Bose–Bose mixture on the ruby lattice at filling 1/2 + 1/2

Each site of the infinite ruby lattice (the 3.4.6.4 tiling) holds any number of bosons a and b, with n = n_a + n_b. A site has 2 hexagon bonds and 2 triangle bonds.
H = −Σ_hexagon K_ij − ½ Σ_triangle K_ij + Σ u_i, with K_ij = a_i†a_j + b_i†b_j + h.c. and u = 8n_a(n_a − 1) + 8n_b(n_b − 1) + 32n_a n_b.
Bound e, the lowest energy per site at mean density ⟨n_a⟩ = 1/2 and ⟨n_b⟩ = 1/2.

Bounds and percentage ranges are rounded outwards (lower ends down, upper ends up). Gaps and other percentages come from the printed numbers.

Anderson's bound writes H as a sum of overlapping cluster Hamiltonians h, each at least its lowest level. A chemical potential handles the density: replacing u by v = u − n shifts e by −1. Each h conserves N = Σ n, so small N can be diagonalized (levels at or near the minimum are rounded down, to certified floors). For the tail of large N, h is bounded by a sum of one-site floors, since ±K_ij ≤ n_i + n_j, and minimizing over the composition gives u ≥ 8n² − 8n.
A hexagon bond has h = −K₁₂ + (1/3)(v₁ + v₂). On |a, b⟩, |ab, 0⟩ (symmetrized) it is [−2/3, −2; −2, 10]. For N = 0…2 the lowest levels, with their (N_a, N_b), are 0, −1.3334 (1, 0), −1.3334 (2, 0). For whole n the floor is (8/3)n² − 4n ≥ 3n − 13/3 on each end, so h ≥ 3N − 26/3, which is at least 0.3333 from N = 3 on.
A triangle bond has 1/2 times the h of a hexagon bond.
So e ≥ 1 − 1.3334 − 0.6667 ≥ −1.001.

For the star of bonds around a site, let h be 0.73u − 5.08n at the centre, plus the mean of 0.21u − 1.08n − K over its 2 hexagon neighbours, plus the mean of 0.06u − 0.15n − 0.5K over its 2 triangle neighbours. For N = 0…10 the lowest levels, with their (N_a, N_b), are 0, −5.211 (1, 0), −5.975 (2, 0), −6.53 (3, 0), −6.692 (4, 0), −6.7685 (5, 0), −6.511 (6, 0), −6.121 (7, 0), −5.512 (8, 0), −4.738 (9, 0), −3.813 (10, 0). For whole n the floor is 5.84n² − 12.42n ≥ 0.7n − 7.28 on the centre, 0.84n² − 1.88n ≥ 0.7n − 1.8 on each of 2 tips and 0.24n² − 0.565n ≥ 0.7n − 1.635 on each of 2 tips, so h ≥ 0.7N − 14.15, which is at least −6.45 from N = 11 on. The stars add up to H with u replaced by u − 6.31n, so e ≥ 6.31 − 6.7685 ≥ −0.459.

Trial states bound e from above. The best Gutzwiller product of one-site states that was found without phase separation has n = 1. On-site energy 0 and hopping 0 give e ≤ 0.000. Products of clusters of 2 sites, holding 1/2 of the hexagon bonds, give −0.123. Those of 3 sites, holding 2/3 of the hexagon bonds, give −0.165. A pair gas starts from n = 1 everywhere, each boson in the same superposition, with energy 0. Exciting a bond to the normalized first-order correction to its two sites costs Δ = 19.2, with matrix element τ = 0.6√10 and 0.3√10 on hexagon and triangle bonds. Let ψ be the square root of a distribution that excites disjoint bonds with weight y² each, y = 0.095 and 0.047. As ψ ≥ 0 and no off-diagonal element of H is positive, other hops can be dropped, and a bond that is excited with probability w adds at most w(Δ − 2τ/y). The monomer–dimer recursion gives w ≥ 0.008714 and 0.002118. With 1 and 1 bonds per site that adds at most −0.225, so e ≤ −0.225. Separating the species, each at density 1, in a Mott state dressed with particle–hole pairs, gives 1/2 × (−0.294) + 1/2 × (−0.294), or e ≤ −0.294.

In the table, a cluster's bonds first have equal weights within a class, each with its share of its ends. Then each u, n_a, n_b and bond gets its own weight. The chemical potential is optimized for every entry. Sectors up to the listed N (lower for a row's smaller clusters) are certified one by one, on symmetric states, which hold the lowest level by Perron–Frobenius. A star's rim is the bonds among its tips. Gaps from the reweighted bounds to −0.294 are relative to T = 0.563, the size of the retained hopping energy in the phase-separated state.
clusters | sites | N ≤ | states in the largest sector | e ≥ (equal) | e ≥ (reweighted) | gap | seconds
bonds | 2, 2 | 18 | 50 | −1.001 | −1.001 | 126% | 1
pairs of adjacent bonds of one class | 3, 3 | 6 | 52 | −0.737 | −0.679 | 68% | 0.3
triangles + hexagon bonds | 3, 2 | 6 | 19 | −0.893 | −0.893 | 106% | 0.2
4-rings | 4 | 8 | 313 | −0.638 | −0.638 | 61% | 0.3
stars | 5 | 11 | 7480 | −0.520 | −0.459 | 29% | 15
stars with their rims | 5 | 11 | 7480 | −0.555 | −0.459 | 29% | 13

Once averaged over the lattice's symmetries, a state has the same ⟨n⟩, ⟨u⟩ and ⟨K⟩ throughout each class, and reweighting exploits that. The optimum of the equally weighted stars has these uncertified averages:
part | averages | its best share of the class's u or K
α: 1 site of degree 4 | ⟨n⟩ = 1.00, ⟨u⟩ = 0.78 | 0.74
β: 2 sites of degree 1 | ⟨n⟩ = 1.00, ⟨u⟩ = 0.45 | 0.20
γ: 2 sites of degree 1 | ⟨n⟩ = 1.00, ⟨u⟩ = 0.24 | 0.06
2 hexagon bonds α–β | ⟨K⟩ = 0.81 | 1.00
2 triangle bonds α–γ | ⟨K⟩ = 0.57 | 1.00
After reweighting, ⟨u⟩ = 0.61 on sites, ⟨K⟩ = 0.76 on hexagon bonds and ⟨K⟩ = 0.62 on triangle bonds. Leaving the weights of n or of u unoptimized gives −0.484 or −0.520. With all weights free, also making equivalent sites agree on every P(n) up to n = 4 adds nothing visible. At the reweighted optimum (−0.459) the 5-site cluster has N = 5. Thus −0.459 ≤ e ≤ −0.294, and the Gutzwiller bound is too high by 52% to 82% of T.

With the hopping scaled by s, using reweighted 4-rings:
s | e ≥ | Gutzwiller e ≤
1/4 | −0.040 | 0.000
1/2 | −0.158 | 0.000
3/4 | −0.357 | 0.000
5/4 | −0.996 | −0.019
3/2 | −1.425 | −0.186
2 | −2.447 | −0.830
As e is concave in s, the true hopping energy at s = 1 is at least (−2.447 + 0.294)/1 = −2.153 and at most (−0.294 + 0.04)/0.75 < −0.338.